Two-electron density-matrix bounds for ClSiN, (6e, 6o)

The model geometry is linear, with these bond lengths in Å: Si–N 1.57; Si–Cl 2.03. H is the Coulomb Hamiltonian of 6 electrons in the 6 natural orbitals of a ¹A₁ CASSCF/cc-pVTZ solution, with 16 inner orbitals (10 a₁, 3 b₁, 3 b₂) kept full. This finite model is defined by its integrals in double precision, and its lower bounds say nothing about the continuum.

Orbitals (C2v labels; main atomic weights):
1 (b₁), 2 (b₂): π(Si–N); N 2p 65%, Si 3p 34%
3 (a₁): σ(Si–N); N 2p 58%, Si 3s 29%
4 (a₁): σ*(Si–N, Si–Cl); Si 3s 44%, N 2p 36%
5 (b₁), 6 (b₂): π*(Si–N); Si 3p 57%, N 2p 35%

The determinant Φ with occupations |222000⟩ lies at −802.8085 hartree. E is H's lowest singlet eigenvalue, in millihartree (mEh) from there, and −E will be called the correlation energy. How closely does each positivity condition bound E, and what does it forbid?

Energy bounds are rounded outwards (lower ones down, upper ones up). The gaps and percentages that follow come from the printed numbers, and are rounded down where marked ≥.

⟨H⟩ is linear in the one- and two-electron density matrices (the moments), so its minimum under conditions that every state obeys is a lower bound, here certified in interval arithmetic. The minimizing moments are called the optimum. With annihilators a, occupations n = a†a and their total N, ⟨B†B⟩ ≥ 0 for any linear combination B of monomials aa (D), a†a† (Q) or a†a (G). For aaa (T1) or a†aa (T2), the three-electron terms cancel in ⟨B†B + BB†⟩ ≥ 0. The moments are spin-invariant, and obey the sum rules ⟨X(N − 6)⟩ = ⟨XS_z⟩ = 0 for X = 1 or a†a. So the 6 electrons form 6 singlet and 9 triplet pairs, as do the 6 holes. The 120 distinct moments fill blocks of these sizes.
operators | A₁ | A₂ | B₁ | B₂
D, Q, spin 0 | 9 | 4 | 4 | 4
D, Q, spin 1 | 3 | 4 | 4 | 4
G, spin 0 | 12 | 8 | 8 | 8
G, spin 1 | 12 | 8 | 8 | 8
T1, spin 1/2 | 18 | 16 | 18 | 18
T1, spin 3/2 | 4 | 8 | 4 | 4
T2, spin 1/2 | 56 | 48 | 56 | 56
T2, spin 3/2 | 22 | 24 | 22 | 22

H couples Φ by V = 213 mEh to a function with occupations |121110⟩ that lies Δ = 932 above it, so those two alone reach about Δ/2 − √(V² + Δ²/4) = −46. Full CI (55 ¹A₁ functions) gives a state Ψ with the leading weights |222000⟩ 0.876, |121110⟩ 0.022, |211101⟩ 0.022, |112011⟩ 0.018, |022020⟩ 0.016, |202002⟩ 0.016 and occupations 1.912, 1.912, 1.911, 0.089, 0.088, 0.088. Ψ proves E ≤ −150.045 and is numerically exact, so a lower bound's gap to that is its own slack. Among cheaper upper bounds, CISD (19 functions) gives −133.2, CISDT (36 functions) gives −133.8 and CISDTQ (51 functions) gives −149.20.

In the ladder, Pauli caps each spin orbital at one electron. An eigenvalue is the least value of a condition's mean square over B with coefficients of norm 1, and the last column has those below −10⁻⁵ of the next two conditions, at each optimum.
conditions | E ≥ | gap | gap over −E | seconds | eigenvalues
D | −1063 | 912.955 | 608% | 0.02 | Q −0.77, G −2.1
D+Pauli | −1027 | 876.955 | 584% | 0.02 | Q −0.62, G −1.8
DQ | −926 | 775.955 | 517% | 0.03 | G −1.6, T1 −0.39
DG | −164.04 | 13.995 | 9.3% | 0.04 | Q −0.070, T1 −0.050
DQG | −159.77 | 9.725 | 6.5% | 0.05 | T1 −0.015, T2 −0.022
DQG+T1 | −156.14 | 6.095 | 4.1% | 0.06 | T2 −0.0055
DQG+T2 | −151.782 | 1.737 | 1.2% | 0.2 | T1 −0.00004
DQG+T1+T2 | −151.779 | 1.734 | 1.2% | 0.2 | –

D alone lets orbital 3 [σ(Si–N)] hold 2.38 electrons, and Pauli closes 3.9% of the D gap.

The D+Pauli optimum violates Q, for example on orbitals 1 [π(Si–N)] and 3 [σ(Si–N)]. Take B₁ = a†₁↑a†₃↓ and B₂ = a†₁↓a†₃↑.
rounded mean of | Ψ | D+Pauli
B₁†B₁ = (1−n₁↑)(1−n₃↓) = 1 − n₁↑ − n₃↓ + n₁↑n₃↓ | 0.013 | −0.122
B₂†B₂ = (1−n₁↓)(1−n₃↑) = 1 − n₁↓ − n₃↑ + n₁↓n₃↑ | 0.013 | −0.122
B₁†B₂ = a₃↓a₁↑a†₁↓a†₃↑ = a†₁↓a†₃↑a₃↓a₁↑ | −0.009 | 0.499
The last column's −0.122 for B₁ is already impossible, and the cross term makes it worse. For B = B₁ − B₂, ⟨B†B⟩ = −0.122 − 0.122 − 2×0.499 = −1.242, against 0.044 in Ψ. In all, Q closes 12% of the D+Pauli gap. Imposing this 2×2 block alone gives E ≥ −1024, or 3.0% of the gain from Q. All of Q on these 2 orbitals gives E ≥ −1024, or 3.0% of that gain.

The DQ optimum violates G, for example on orbitals 1 [π(Si–N)], 3 [σ(Si–N)], 4 [σ*(Si–N, Si–Cl)] and 5 [π*(Si–N)]. Take B₁ = a†₅↑a₁↑, B₂ = a†₄↓a₃↓ and B₃ = a†₃↑a₄↑.
rounded mean of | Ψ | DQ
B₁†B₁ = n₁↑(1−n₅↑) = n₁↑ − n₁↑n₅↑ | 0.950 | 0.766
B₂†B₂ = n₃↓(1−n₄↓) = n₃↓ − n₃↓n₄↓ | 0.947 | 0.766
B₃†B₃ = (1−n₃↑)n₄↑ = n₄↑ − n₃↑n₄↑ | 0.036 | 0.234
B₁†B₂ = a†₁↑a₅↑a†₄↓a₃↓ = −a†₁↑a†₄↓a₅↑a₃↓ | 0.016 | 0.001
B₁†B₃ = a†₁↑a₅↑a†₃↑a₄↑ = −a†₁↑a†₃↑a₅↑a₄↑ | −0.039 | −0.422
B₂†B₃ = a†₃↓a₄↓a†₃↑a₄↑ = a†₃↑a†₃↓a₄↓a₄↑ | −0.125 | −0.443
For B = B₁ + B₂ + 2B₃, the last column gives ⟨B†B⟩ = 0.766 + 0.766 + 4×0.234 + 2×0.001 − 4×0.422 − 4×0.443 = −0.990, against 1.417 in Ψ. In all, G closes 99% of the DQ gap. Imposing this 3×3 block alone gives E ≥ −905, or 2.7% of the gain from G. All of G on these 4 orbitals gives E ≥ −656, or 35% of that gain.

The DG optimum violates Q, for example on orbitals 1 [π(Si–N)] and 5 [π*(Si–N)]. Take B₁ = a†₅↑a†₅↓ and B₂ = a†₁↑a†₁↓.
rounded mean of | Ψ | DG
B₁†B₁ = (1−n₅↑)(1−n₅↓) = 1 − n₅↑ − n₅↓ + n₅↑n₅↓ | 0.934 | 0.936
B₂†B₂ = (1−n₁↑)(1−n₁↓) = 1 − n₁↑ − n₁↓ + n₁↑n₁↓ | 0.023 | 0.015
B₁†B₂ = a₅↓a₅↑a†₁↑a†₁↓ = a†₁↑a†₁↓a₅↓a₅↑ | −0.135 | −0.162
In the last column the cross term's size exceeds the Cauchy–Schwarz limit √(0.936×0.015) = 0.118. For B = B₁ + 5B₂, ⟨B†B⟩ = 0.936 + 25×0.015 − 10×0.162 = −0.309, against 0.159 in Ψ. In all, Q closes 31% of the DG gap. Imposing this 2×2 block alone gives E ≥ −163.82, or 5.2% of the gain from Q. All of Q on these 2 orbitals gives E ≥ −163.81, or 5.4% of that gain.

The DQG optimum violates T1, for example on orbitals 1 [π(Si–N)], 3 [σ(Si–N)] and 5 [π*(Si–N)]. Take B₁ = a₅↑a₃↓a₃↑ and B₂ = a₅↑a₁↓a₁↑ (braces are anticommutators).
rounded mean of | Ψ | DQG
{B₁†, B₁} = n₃↑n₃↓n₅↑ + (1−n₃↑)(1−n₃↓)(1−n₅↑) = 1 − n₃↑ − n₃↓ − n₅↑ + n₃↑n₃↓ + n₃↑n₅↑ + n₃↓n₅↑ | 0.044 | 0.041
{B₂†, B₂} = n₁↑n₁↓n₅↑ + (1−n₁↑)(1−n₁↓)(1−n₅↑) | 0.004 | −0.002
{B₁†, B₂} = [n₅↑ + (1−n₅↑)]a†₃↑a†₃↓a₁↓a₁↑ = a†₃↑a†₃↓a₁↓a₁↑ | 0.011 | 0.017
The last column's −0.002 for B₂ is already impossible, and the cross term makes it worse. For B = B₁ − 2B₂, ⟨B†B + BB†⟩ = 0.041 − 4×0.002 − 4×0.017 = −0.035, against 0.016 in Ψ. In all, T1 closes 37% of the DQG gap. Imposing this 2×2 block alone gives E ≥ −159.53, or 6.6% of the gain from T1. All of T1 on these 3 orbitals gives E ≥ −159.48, or 8.0% of that gain.

The DQG optimum violates T2, for example on orbitals 1 [π(Si–N)], 3 [σ(Si–N)], 4 [σ*(Si–N, Si–Cl)] and 5 [π*(Si–N)]. Take B₁ = a†₅↓a₅↑a₃↑ and B₂ = a†₄↓a₅↑a₁↑.
rounded mean of | Ψ | DQG
{B₁†, B₁} = n₃↑n₅↑(1−n₅↓) + (1−n₃↑)(1−n₅↑)n₅↓ = n₅↓ + n₃↑n₅↑ − n₃↑n₅↓ − n₅↑n₅↓ | 0.025 | 0.026
{B₂†, B₂} = n₁↑(1−n₄↓)n₅↑ + (1−n₁↑)n₄↓(1−n₅↑) | 0.005 | 0.000
{B₁†, B₂} = −[n₅↑ + (1−n₅↑)]a†₃↑a†₄↓a₅↓a₁↑ = −a†₃↑a†₄↓a₅↓a₁↑ | 0.007 | 0.013
In the last column B₂ has a mean square of about zero, which by Cauchy–Schwarz leaves no room for such a cross term. For B = B₁ − 2B₂, ⟨B†B + BB†⟩ = 0.026 + 4×0.000 − 4×0.013 = −0.026, against 0.017 in Ψ. In all, T2 closes 82% of the DQG gap. Imposing this 2×2 block alone gives E ≥ −159.69, or 1.0% of the gain from T2. All of T2 on these 4 orbitals gives E ≥ −158.65, or 14% of that gain.

The DQG+T1 optimum violates T2, for example on orbitals 1 [π(Si–N)], 4 [σ*(Si–N, Si–Cl)] and 5, 6 [π*(Si–N)]. Take B₁ = a†₆↓a₆↑a₅↑, B₂ = a†₄↓a₅↑a₄↑ and B₃ = a†₁↓a₅↑a₁↑.
rounded mean of | Ψ | DQG+T1
{B₁†, B₁} = n₅↑n₆↑(1−n₆↓) + (1−n₅↑)(1−n₆↑)n₆↓ = n₆↓ + n₅↑n₆↑ − n₅↑n₆↓ − n₆↑n₆↓ | 0.0155 | 0.0166
{B₂†, B₂} = n₄↑(1−n₄↓)n₅↑ + (1−n₄↑)n₄↓(1−n₅↑) | 0.0144 | 0.0149
{B₃†, B₃} = n₁↑(1−n₁↓)n₅↑ + (1−n₁↑)n₁↓(1−n₅↑) | 0.0080 | 0.0093
{B₁†, B₂} = −[n₅↑ + (1−n₅↑)]a†₄↓a†₆↑a₆↓a₄↑ = −a†₄↓a†₆↑a₆↓a₄↑ | 0.0089 | 0.0118
{B₁†, B₃} = −[n₅↑ + (1−n₅↑)]a†₁↓a†₆↑a₆↓a₁↑ = −a†₁↓a†₆↑a₆↓a₁↑ | −0.0032 | −0.0045
{B₂†, B₃} = [n₅↑ + (1−n₅↑)]a†₁↓a†₄↑a₄↓a₁↑ = a†₁↓a†₄↑a₄↓a₁↑ | 0.0037 | 0.0060
For B = B₁ − B₂ + B₃, the last column gives ⟨B†B + BB†⟩ = 0.0166 + 0.0149 + 0.0093 − 2×0.0118 − 2×0.0045 − 2×0.0060 = −0.0038, against 0.0063 in Ψ. In all, T2 closes 72% of the DQG+T1 gap. Imposing this 3×3 block alone gives E ≥ −156.06, or 1.8% of the gain from T2. All of T2 on these 4 orbitals gives E ≥ −156.03, or 2.5% of that gain.

The optima's moments, here and above, are uncertified. In this selection, n with no arrow counts both spins, and S is an orbital's spin.
rounded mean of | Ψ | DQG+T1+T2 | DQG+T1 | DQG | DQ
n₁, n₂ | 1.912 | 1.908 | 1.901 | 1.900 | 1.532
n₃ | 1.911 | 1.908 | 1.904 | 1.899 | 1.532
n₄ | 0.089 | 0.092 | 0.099 | 0.101 | 0.468
n₅, n₆ | 0.088 | 0.092 | 0.097 | 0.100 | 0.468
a†₅↑a†₅↓a₁↓a₁↑ | −0.135 | −0.138 | −0.144 | −0.141 | −0.419
a†₄↑a†₄↓a₃↓a₃↑ | −0.125 | −0.126 | −0.129 | −0.115 | −0.443
a†₅↑a†₅↓a₃↓a₃↑ | −0.039 | −0.038 | −0.039 | −0.074 | −0.019
S₁·S₅ | −0.020 | −0.020 | −0.023 | −0.021 | −0.002
S₃·S₄ | −0.019 | −0.019 | −0.023 | −0.020 | −0.003

So −151.779 ≤ E ≤ −150.045. CISD provably holds at least 133.2/159.77 ≥ 83.3% of the correlation energy by DQG, and 133.2/151.779 ≥ 87.7% by DQG+T1+T2.